Ising model on the square lattice of alternating rows: how to share the energy among clusters

The infinite square lattice of alternating rows consists of the integer points (x, y), of type A for even y and B for odd y, with metric R² = x² + y². Each site has a spin σ = ±1, and H = Σ J σᵢσⱼ − Σ h σᵢ, counting each pair once, with couplings labelled by symmetry class.

class | R² | example | pairs per site
1 | 1 | (0,0) to (0,1), A–B | 1
1′ | 1 | (0,0) to (1,0), A–A | 1/2
1″ | 1 | (0,1) to (1,1), B–B | 1/2

Bound the ground-state energy per site, E₀, for (J₁, J₁′, J₁″, h) = (3, −3, 2, 4), (6, −1, 4, 10) and (4, −1, 1, 6).

With spatial averages M = ⟨σ⟩ and C = ⟨σᵢσⱼ⟩, the energy per site is E = J₁C₁ + (1/2)J₁′C₁′ + (1/2)J₁″C₁″ − (1/2)hM_A − (1/2)hM_B. If a cluster's energy ε averages to E over its symmetry images, then E₀ ≥ min ε. Equal shares divide each coefficient by the number of such terms in the cluster. Optimized shares, from a linear program, move weight between terms that are congruent under the lattice's symmetries. Consistent marginals also allow differences of congruent products that are not in H, which average to zero too. Every bound is checked exactly on all states. The clusters need not be nested, and a site's letter also stands for its value.

sites | cluster | terms in M_A, M_B, C₁, C₁′, C₁″ | states up to symmetry
4 | a (0,0), b (1,0), c (0,1), d (1,1) | 2, 2, 2, 1, 1 | 10
6 | a (0,−1), b (1,−1), c (0,0), d (1,0), e (0,1), f (1,1) | 2, 4, 4, 1, 2 | 24
8 | a (0,0), b (1,0), c (0,1), d (1,1), e (0,3), f (1,3), g (0,4), k (1,4) | 4, 4, 4, 2, 2 | 76
9 | a (0,0), b (1,0), c (2,0), d (0,1), e (1,1), f (2,1), g (0,2), k (1,2), l (2,2) | 6, 3, 6, 4, 2 | 168
12 | a (−1,−1), b (0,−1), c (1,−1), d (2,−1), e (−1,0), f (0,0), g (1,0), k (2,0), l (−1,1), m (0,1), o (1,1), p (2,1) | 4, 8, 8, 3, 6 | 1120

The 4-site cluster can be checked by hand. The table below lists its states up to symmetry, with their sums of the terms in M_A, M_B, C₁, C₁′, C₁″, and their energies.
For (3, −3, 2, 4), equal shares for (M_A, M_B, C₁, C₁′, C₁″) are (−1, −1, 3/2, −3/2, 1), which gives ε₁ ≥ −9/2.
For (6, −1, 4, 10), equal shares are (−5/2, −5/2, 3, −1/2, 2), which gives ε₂ ≥ −15/2.
For (4, −1, 1, 6), equal shares are (−3/2, −3/2, 2, −1/2, 1/2), which gives ε₃ ≥ −4.

abcd | sums of its terms | 2ε₁ | 2ε₂ | 2ε₃
++++ | 2, 2, 2, 1, 1 | −3 | −5 | −4
+++− | 2, 0, 0, 1, −1 | −9 | −15 | −8
++−− | 2, −2, −2, 1, 1 | −7 | −9 | −8
+−++ | 0, 2, 0, −1, 1 | 1 | −5 | −4
+−+− | 0, 0, 2, −1, −1 | 7 | 9 | 8
+−−+ | 0, 0, −2, −1, −1 | −5 | −15 | −8
+−−− | 0, −2, 0, −1, 1 | 9 | 15 | 8
−−++ | −2, 2, −2, 1, 1 | −7 | −9 | −8
−−+− | −2, 0, 0, 1, −1 | −1 | 5 | 4
−−−− | −2, −2, 2, 1, 1 | 13 | 35 | 20

For (3, −3, 2, 4), take σ = −1 only where 2x + y ≡ 1 mod 4 (4-site cell). Its moments (M_A, M_B, C₁, C₁′, C₁″) are (1, 0, 0, 1, −1), so E₀ ≤ −9/2. The table gives a lowest state of each cluster under equal shares, and its lower bounds. Gaps, in brackets, are relative to the ordering energy (a uniformly random configuration’s energy minus this one’s), 9/2. Consistent marginals gain nothing over optimized shares on these clusters. An entry “same” repeats the bound to its left.

sites | lowest state | equal | optimized
4 | +++− | −9/2 | same
6 | +−+++− | −9/2 | same
8 | +++−+−++ | −9/2 | same
9 | +++−+−+++ | −29/6 (7.4%) | −9/2
12 | +−+−+++++−+− | −9/2 | same

So E₀ = −9/2. On 9 sites equal shares pick +++−+−+++, which, averaged over the cluster's symmetries, gives ⟨e⟩ = 1 but ⟨d⟩ = −1, although these are congruent.

For (6, −1, 4, 10), take the structure found for (3, −3, 2, 4). Its moments are (1, 0, 0, 1, −1), so E₀ ≤ −15/2. Gaps, in brackets, are relative to the ordering energy, 15/2. Consistent marginals gain nothing over optimized shares on these clusters.

sites | lowest state | equal | optimized
4 | +++− | −15/2 | same
6 | +−+++− | −15/2 | same
8 | +++−+−++ | −15/2 | same
9 | +++−+−+++ | −47/6 (4.4%) | −15/2
12 | +−+−−++++−+− | −23/3 (2.2%) | −15/2

So E₀ = −15/2. On 9 sites equal shares pick +++−+−+++, which gives ⟨be⟩ = 1 but ⟨ad⟩ = −1.

For (4, −1, 1, 6), take σ = −1 on type A and σ = +1 on type B. Its moments are (−1, 1, −1, 1, 1), so E₀ ≤ −4. Gaps, in brackets, are relative to the ordering energy, 4. Consistent marginals gain nothing over optimized shares on these clusters.

sites | lowest state | equal | optimized
4 | +++− | −4 | same
6 | ++−−++ | −4 | same
8 | +++−++−− | −4 | same
9 | +++−+−+++ | −13/3 (8.3%) | −4
12 | +−+−−++++−+− | −25/6 (4.2%) | −4

So E₀ = −4.

The linear programs for the two largest clusters took 0.07 s on 9 sites and 0.7 s on 12 sites.